Bound states of a waveguide link with two leads

· · · ↑ · A · ·
↑ · · B C D E ·
F G · · H I J K
L M N O P Q R ·
· · S · · · T ·

The lettered columns are 2, 1, 2, 1, 1, 2, 1 and 2 wide, and the rows, from the top, 3, 3, 3, 1 and 3 high. Each arrow continues its row or column to infinity. With hard walls, bound the eigenvalues λₙ of −∇² below the continuum.

Bounds are rounded outwards (lower ones down, upper ones up). Gaps and binding energies come from the printed numbers.

The leads are 1 and 2 wide, so the continuum's edge is π²/4 = 2.467401. Cutting off the leads and separating these pieces, with Neumann conditions on all sides that aren't entirely wall, can only lower any level that lies below the edge:

piece | size | hard on | levels/π²
A | 2×3 | left, right, top | too high: (1/2)² + (1/6)² = 5/18
B | 1×3 | left, bottom | too high: (1/2)² + (1/6)² = 5/18
C | 1×3 | top | 0 + (1/6)² = 1/36; too high: 0 + (1/2)² = 1/4
DIQ | 2×7 | bottom | 0 + (1/14)² = 1/196; 0 + (3/14)² = 9/196; 0 + (5/14)² = 25/196; too high: 0 + (1/2)² = 1/4
E | 1×3 | right, top | too high: (1/2)² + (1/6)² = 5/18
FG | 3×3 | left, right | (1/3)² + 0 = 1/9; (1/3)² + (1/3)² = 2/9; too high: (2/3)² + 0 = 4/9
H | 1×3 | left | too high: (1/2)² + 0 = 1/4
JK | 3×3 | right | (1/6)² + 0 = 1/36; (1/6)² + (1/3)² = 5/36; too high: (1/2)² + 0 = 1/4
LM | 3×1 | left, bottom | too high: (1/6)² + (1/2)² = 5/18
N | 2×1 | top | too high: 0 + (1/2)² = 1/4
OP | 2×1 | bottom | too high: 0 + (1/2)² = 1/4
RT | 1×4 | right, bottom | too high: (1/2)² + (1/8)² = 17/64
S | 2×3 | left, right, bottom | too high: (1/2)² + (1/6)² = 5/18

With eight values below 1/4, at most eight levels lie there. Hard walls around CDEHIJPQR (4×7, with 65/784, 113/784 and 193/784) and FGLM (3×4, with 25/144) prove at least four.

Cut each lead off. A hard wall at the cut raises the levels. A Robin wall with the coefficient κ = √(t − ε), where t is that lead's threshold, can only lower any level that lies below the energy ε. With ε at the edge, finite elements (Lehmann–Goerisch from below, Ritz from above) bracket the count:

lead kept, in widths | Robin levels ≥ | hard levels ≤ | count | time
0 | 0.6489, 1.124, 1.460, 1.823, 2.070, 2.298, 2.713 | 0.6494, 1.127, 1.704, 1.825, 2.075, 2.308, 2.974 | 6 | 0.7 s
1/2 | 0.6490, 1.124, 1.568, 1.823, 2.070, 2.299, 2.644 | 0.6491, 1.125, 1.603, 1.825, 2.072, 2.301, 2.974 | 6 | 0.7 s
3/2 | 0.6490, 1.124, 1.584, 1.823, 2.070, 2.299, 2.551 | 0.6491, 1.125, 1.586, 1.825, 2.071, 2.301, 2.744 | 6 | 0.8 s

Putting ε at each level gives the lower bounds below, and trial tails that decay at the rate κ give the upper ones. Binding is the edge minus the upper bound.

n | widest lead's κ | lower | upper | binding/edge | gap/binding
1 | 1.348 | 0.649029 | 0.649035 | 73.7% | 0.00033%
2 | 1.158 | 1.12486 | 1.12488 | 54.4% | 0.0015%
3 | 0.9391 | 1.58517 | 1.58520 | 35.8% | 0.0034%
4 | 0.802 | 1.82400 | 1.82406 | 26.1% | 0.0093%
5 | 0.6296 | 2.07073 | 2.07081 | 16.1% | 0.020%
6 | 0.409 | 2.29995 | 2.30003 | 6.78% | 0.048%

So exactly six levels lie below the edge. The maps give the trial probabilities in percent (uncertified), with the sign of ψ, or ± where both signs matter.

n = 1, with under 1% in the leads:
 ·  ·  ·  ·  · <1  ·  ·
 ·  ·  ·  1  6 27  3  ·
<1 <1  ·  ·  4 42 13  3
<1 <1 <1 <1 <1  1 <1  ·
 ·  · <1  ·  ·  · <1  ·

n = 2, with under 1% in the leads:
  ·   ·   ·   ·   ·  +1   ·   ·
  ·   ·   ·  +2 +12 +38  +2   ·
 <1  <1   ·   ·  ±2 −22 −12  −5
 <1  <1  <1  <1  <1  −3  −1   ·
  ·   ·  <1   ·   ·   ·  <1   ·

n = 3, with 3% in the leads:
  ·   ·   ·   ·   ·  <1   ·   ·
  ·   ·   ·  <1  <1  <1  <1   ·
+74 +16   ·   ·  <1  <1  <1  <1
 +5  +2  <1  <1  <1  <1  <1   ·
  ·   ·  <1   ·   ·   ·  <1   ·

n = 4, with under 1% in the leads:
  ·   ·   ·   ·   ·  <1   ·   ·
  ·   ·   ·  <1  −1  ±5  +2   ·
 <1  <1   ·   · −10 −27 +19 +32
 <1  <1  <1  <1  −1  −3  <1   ·
  ·   ·  <1   ·   ·   ·  <1   ·

n = 5, with under 1% in the leads:
  ·   ·   ·   ·   ·  +5   ·   ·
  ·   ·   ·  +2  +9 ±27  ±3   ·
 <1  <1   ·   ·  ±3 ±33  ±8  +1
 <1  <1  <1  <1  +1  +7  +1   ·
  ·   ·  <1   ·   ·   ·  <1   ·

n = 6, with under 1% in the leads:
  ·   ·   ·   ·   ·  −5   ·   ·
  ·   ·   · +10 +28 ±31 −10   ·
 <1  <1   ·   ·  ±2  ±4  ±2  +7
 <1  <1  <1  <1  <1  −1  <1   ·
  ·   ·  <1   ·   ·   ·  <1   ·